Low levels of the attractive Hellmann potential in four dimensions, bounded by tangent power laws

In the continuum in four dimensions, H = −½∇² + V(r) in atomic units, with V(r) = −(1 + e^(−5r))/r. A level (n,ℓ) has n radial nodes and angular momentum ℓ. Bound (0,0), (0,1), (1,1), (2,0) and (3,0), with errors relative to each level's binding energy.

Bounds are rounded outwards (lower ones down, upper ones up). Errors and gaps come from the printed numbers.

Here V′ = 1/r² + (1 + 5r)e^(−5r)/r² is positive, and V″ = −2/r³ − (2 + 10r + 25r²)e^(−5r)/r³. If V is a convex function of h(r), each tangent c + a h lies below V and bounds every level from below, by min–max. Concavity gives upper bounds. Any contact radius t is valid. The tables round the best t, and give the tangent's a and c, the level in the potential a h, and the bound that results. Errors are measured from the middle of the node count's intervals, in the last table.

For h = −1/r, rV″ + 2V′ = −25e^(−5r) is negative, so V is concave in h. Then a = 1 + (1 + 5t)e^(−5t) and c = 5e^(−5t). The Coulomb levels give E ≤ c − 0.5a²/N², with N = n + ℓ + 1.5. This is best where t³V′ = t + (t + 5t²)e^(−5t) equals N².
level | N | t | a | c | level of a h | upper | error
(0,0) | 1.5 | 2.2 | 1.0002 | 0.00008 | −0.22231 | −0.2222 | 2.1%
(0,1) | 2.5 | 6.2 | 1.000000 | 2×10⁻¹³ | −0.08000000 | −0.0799999 | 0.010%
(1,1) | 3.5 | 12.2 | 1.000000 | 2×10⁻²⁶ | −0.04081633 | −0.0408163 | 0.0093%
(2,0) | 3.5 | 12.2 | 1.0000 | 2×10⁻²⁶ | −0.040816 | −0.04081 | 0.96%
(3,0) | 4.5 | 20 | 1.0000 | 2×10⁻⁴³ | −0.024691 | −0.02469 | 0.74%

For h = −1/r^(3/2), rV″ + 5V′/2 = 0.5/r² + (0.5/r² + 2.5/r − 25)e^(−5r) is positive, so V is convex in h. Then a = 2√t/3 + 2√t (1 + 5t)e^(−5t)/3 and c = (10t − 1)e^(−5t)/(3t) − 1/(3t). By scaling, E ≥ c + 0.5ε(2a)⁴, where ε is a node-count bound for −∇² − 1/r^(3/2).
level | ε | t | a | c | level of a h | lower | error
(0,0) | −0.017801 | 1.81 | 0.8980 | −0.1838 | −0.0926 | −0.277 | 22%
(0,1) | −0.00062845 | 5.5 | 1.5635 | −0.06061 | −0.03004 | −0.0907 | 13%
(1,1) | −0.00014243 | 9 | 2.000 | −0.03704 | −0.01823 | −0.0553 | 35%
(2,0) | −0.00034461 | 6.7 | 1.72562 | −0.04975 | −0.02445 | −0.0742 | 80%
(3,0) | −0.000097815 | 10.3 | 2.1396 | −0.03236 | −0.01640 | −0.0488 | 96%

From below, V ≥ −2/r gives E ≥ −2/N²: −0.889 for (0,0), −0.320 for (0,1), −0.164 for (1,1), −0.164 for (2,0) and −0.0988 for (3,0).

A validated node count gives the true levels. They are shown with the gap between the best bounds above and the uncertified mean radius:
level | E between | envelope gap | ⟨r⟩
(0,0) | −0.22687 and −0.22686 | 24% | 2.93
(0,1) | −0.08000809 and −0.08000807 | 13% | 7.50
(1,1) | −0.04082012 and −0.04082010 | 35% | 16.5
(2,0) | −0.041204 and −0.041203 | 81% | 17.8
(3,0) | −0.024875 and −0.024874 | 97% | 29.8

Of the four steps between these levels in order of energy, the envelopes prove (0,0) < (0,1) and (0,1) < (2,0).